Order of two Bloch levels at Z in a tetragonal lattice with space group P4/n

A particle in the infinite continuum has H = −∇² + V, with

V = −1.5 C₁ + 0.6 C₂ − C₃
C₁ = cos z
C₂ = cos 2x + cos 2y
C₃ = sin(2x + y) sin z + sin(x − 2y) sin z

The coordinates are the phases bᵢ·r of the cell's reciprocal basis, so ∇² = ∂x² + ∂y² + 1.5∂z², with energies in units of ħ²b₁²/2m. Reciprocal vectors G = (h, j, l) have integer entries, and |G|² = h² + j² + 1.5l².

At Bloch vector k = (0, 0, 1/2), sector A is even under (x, y, z) → (y + π, −x, −z), and odd under (x + π, y + π, −z). Sector B is odd under (−y + π, x, z) and (y + π, −x, −z). Bound their lowest levels, E_A and E_B, and Δ = E_B − E_A.

Bounds are rounded outwards (lower ones down, upper ones up), and each term in a sum's upper bound is rounded up. Percentages, and bounds on Δ for this V, come from the printed numbers.

Term by term V ≥ −(1.5×1 + 0.6×2 + 1×2) = −4.7, and subdividing the cell proves V ≥ v = −3.71.

Sector A has symmetrized waves of kinetic energy 1.375, 2.375, 4.375, …, of which 13 are needed.

function | kinetic energy t | mean square
f₁ = sin x cos(z/2) − sin y cos(z/2) | 1.375 | 1/2
f₂ = cos x cos y sin(z/2) | 2.375 | 1/8
f₃ = cos 2x sin(z/2) − cos 2y sin(z/2) | 4.375 | 1/2
f₄ = sin x cos(3z/2) − sin y cos(3z/2) | 4.375 | 1/2
f₅ = sin(2x + y) cos(z/2) − sin(x − 2y) cos(z/2) | 5.375 | 1/2
f₆ = sin(2x − y) cos(z/2) + sin(x + 2y) cos(z/2) | 5.375 | 1/2
f₇ = cos x cos y sin(3z/2) | 5.375 | 1/8
f₈ = cos 2x sin(3z/2) − cos 2y sin(3z/2) | 7.375 | 1/2
f₉ = sin 2x sin 2y sin(z/2) | 8.375 | 1/8
f₁₀ = sin 3x cos(z/2) − sin 3y cos(z/2) | 9.375 | 1/2
f₁₁ = cos(3x + y) sin(z/2) + cos(x − 3y) sin(z/2) | 10.375 | 1/2
f₁₂ = sin 2x sin 2y sin(3z/2) | 11.375 | 1/8
f₁₃ = cos(3x + y) sin(3z/2) + cos(x − 3y) sin(3z/2) | 13.375 | 1/2

C₁f₁ = (1/2) f₁ + (1/2) f₄
C₂f₁ = −(1/2) f₁ − (1/2) f₅ + (1/2) f₆ + (1/2) f₁₀
C₃f₁ = (1/2) f₂ − (1/4) f₃ + (1/2) f₇ − (1/4) f₈ − (1/2) f₉ − (1/4) f₁₁ − (1/2) f₁₂ − (1/4) f₁₃
Vf₁ = −1.05 f₁ − 0.5 f₂ + 0.25 f₃ − 0.75 f₄ − 0.3 f₅ + 0.3 f₆ − 0.5 f₇ + 0.25 f₈ + 0.5 f₉ + 0.3 f₁₀ + 0.25 f₁₁ + 0.5 f₁₂ + 0.25 f₁₃

So f₁ has energy θ = 1.375 − 1.05 = 0.325, and squared couplings (after normalization) w₂ = 0.5²/4 = 0.0625, w₃ = 0.25² = 0.0625, w₄ = 0.75² = 0.5625, w₅ = 0.3² = 0.09, w₆ = 0.3² = 0.09, w₇ = 0.5²/4 = 0.0625, w₈ = 0.25² = 0.0625, w₉ = 0.5²/4 = 0.0625, w₁₀ = 0.3² = 0.09, w₁₁ = 0.25² = 0.0625, w₁₂ = 0.5²/4 = 0.0625 and w₁₃ = 0.25² = 0.0625. Orthogonal to f₁, H ≥ t + v ≥ 2.375 − 3.71 = −1.335. By the Schur complement, any E below −1.335 with Σ w/(t + v − E) ≤ θ − E is a lower bound. At E = −1.39 the sum is 0.0625/0.055 + 0.625/2.055 + 0.2425/3.055 + 0.0625/5.055 + 0.0625/6.055 + 0.09/7.055 + 0.0625/8.055 + 0.0625/9.055 + 0.0625/11.055 ≤ 1.137 + 0.305 + 0.080 + 0.013 + 0.011 + 0.013 + 0.008 + 0.007 + 0.006 = 1.580, and θ − E = 1.715, so E_A ≥ −1.39. Temple's inequality gives nothing from f₁, since −1.335, the bound on the sector's second level, doesn't exceed θ. V averages −0.3 in f₄, so f₁ + u f₄ has energy (0.325 − 1.5 u + 4.075 u²)/(1 + u²), and u = 0.19 gives E_A ≤ 0.19.

Sector B starts at t = 1.375, 2.375, 4.375, …, of which 13 are needed.

function | t | mean square
g₁ = sin x sin(z/2) − sin y sin(z/2) | 1.375 | 1/2
g₂ = cos x cos y cos(z/2) | 2.375 | 1/8
g₃ = cos 2x cos(z/2) − cos 2y cos(z/2) | 4.375 | 1/2
g₄ = sin x sin(3z/2) − sin y sin(3z/2) | 4.375 | 1/2
g₅ = sin(2x + y) sin(z/2) − sin(x − 2y) sin(z/2) | 5.375 | 1/2
g₆ = sin(2x − y) sin(z/2) + sin(x + 2y) sin(z/2) | 5.375 | 1/2
g₇ = cos x cos y cos(3z/2) | 5.375 | 1/8
g₈ = cos 2x cos(3z/2) − cos 2y cos(3z/2) | 7.375 | 1/2
g₉ = sin 2x sin 2y cos(z/2) | 8.375 | 1/8
g₁₀ = sin 3x sin(z/2) − sin 3y sin(z/2) | 9.375 | 1/2
g₁₁ = cos(3x + y) cos(z/2) + cos(x − 3y) cos(z/2) | 10.375 | 1/2
g₁₂ = sin 2x sin 2y cos(3z/2) | 11.375 | 1/8
g₁₃ = cos(3x + y) cos(3z/2) + cos(x − 3y) cos(3z/2) | 13.375 | 1/2

C₁g₁ = −(1/2) g₁ + (1/2) g₄
C₂g₁ = −(1/2) g₁ − (1/2) g₅ + (1/2) g₆ + (1/2) g₁₀
C₃g₁ = (1/2) g₂ − (1/4) g₃ − (1/2) g₇ + (1/4) g₈ − (1/2) g₉ − (1/4) g₁₁ + (1/2) g₁₂ + (1/4) g₁₃
Vg₁ = 0.45 g₁ − 0.5 g₂ + 0.25 g₃ − 0.75 g₄ − 0.3 g₅ + 0.3 g₆ + 0.5 g₇ − 0.25 g₈ + 0.5 g₉ + 0.3 g₁₀ + 0.25 g₁₁ − 0.5 g₁₂ − 0.25 g₁₃

Here θ = 1.375 + 0.45 = 1.825, and w₂ = 0.5²/4 = 0.0625, w₃ = 0.25² = 0.0625, w₄ = 0.75² = 0.5625, w₅ = 0.3² = 0.09, w₆ = 0.3² = 0.09, w₇ = 0.5²/4 = 0.0625, w₈ = 0.25² = 0.0625, w₉ = 0.5²/4 = 0.0625, w₁₀ = 0.3² = 0.09, w₁₁ = 0.25² = 0.0625, w₁₂ = 0.5²/4 = 0.0625 and w₁₃ = 0.25² = 0.0625. E must stay below 2.375 − 3.71 = −1.335. At E = −1.36 the sum is 0.0625/0.025 + 0.625/2.025 + 0.2425/3.025 + 0.0625/5.025 + 0.0625/6.025 + 0.09/7.025 + 0.0625/8.025 + 0.0625/9.025 + 0.0625/11.025 ≤ 2.500 + 0.309 + 0.081 + 0.013 + 0.011 + 0.013 + 0.008 + 0.007 + 0.006 = 2.948, and θ − E = 3.185, so E_B ≥ −1.36. Temple fails, as −1.335 ≤ θ. V averages −0.3 in g₄, so g₁ + u g₄ has energy (1.825 − 1.5 u + 4.075 u²)/(1 + u²), and u = 0.3 gives E_B ≤ 1.60.

So far −1.55 ≤ Δ ≤ 2.99, which leaves the order open. Now let P project on a sector's n functions of least kinetic energy, listed above or not. Ritz's upper bound ignores the rest. Schur's lower bound keeps the couplings to them, but lowers V to −3.71 among them. Aronszajn's lowers W = V + 3.71 ≥ 0 to WP(PWP)⁻¹PW, and also bounds the second level, which Temple's inequality needs.

sector | n | Ritz (upper) | Schur | Aronszajn | Temple | (upper − best lower)/splitting | time
A | 1 | 0.33 | −1.39 | −1.36 | no bound | 132% | 4 ms
A | 4 | 0.17 | −0.06 | −0.04 | −0.32 | 16% | 4 ms
A | 11 | 0.094 | 0.054 | 0.054 | −0.001 | 3.1% | 5 ms
A | 25 | 0.06754 | 0.06653 | 0.06655 | 0.06276 | 0.077% | 7 ms
A | 59 | 0.066747 | 0.066724 | 0.066724 | 0.066564 | 0.0018% | 12 ms
B | 1 | 1.83 | −1.36 | −1.34 | no bound | 247% | 4 ms
B | 4 | 1.43 | 1.03 | 1.14 | no bound | 23% | 4 ms
B | 11 | 1.390 | 1.325 | 1.328 | 0.834 | 4.8% | 4 ms
B | 25 | 1.3532 | 1.3501 | 1.3502 | 1.3013 | 0.23% | 5 ms
B | 59 | 1.350866 | 1.350822 | 1.350822 | 1.349414 | 0.0034% | 9 ms
B | 131 | 1.35082776 | 1.35082767 | 1.35082767 | 1.35082268 | 7.0×10⁻⁶% | 26 ms

Hence 1.28408067 ≤ Δ ≤ 1.28410376, and A is lower. Among all the levels at this k (uncertified), E_A is band 3 and E_B is band 10.

First-order perturbation theory gives Δ = 1.5. Second order gives 0.325 − 0.0625/1 − 0.625/3 − 0.2425/4 − 0.0625/6 − 0.0625/7 − 0.09/8 − 0.0625/9 − 0.0625/10 − 0.0625/12 ≈ −0.055 for A, which is provably too low, by about 9.5% of |Δ|. For B it gives 1.825 − 0.0625/1 − 0.625/3 − 0.2425/4 − 0.0625/6 − 0.0625/7 − 0.09/8 − 0.0625/9 − 0.0625/10 − 0.0625/12 ≈ 1.445, which is provably too high, by about 7.3% of |Δ|.

With λV in place of V, second order predicts Δ ≈ 1.5 λ.

λ | predicted | certified Δ
−1 | −1.50 | [−0.135, −0.134]
0.25 | 0.375 | [0.370, 0.371]
0.5 | 0.750 | [0.717, 0.718]
1 | 1.50 | [1.28, 1.29]
2 | 3.00 | [1.98, 1.99]
4 | 6.00 | [2.76, 2.77]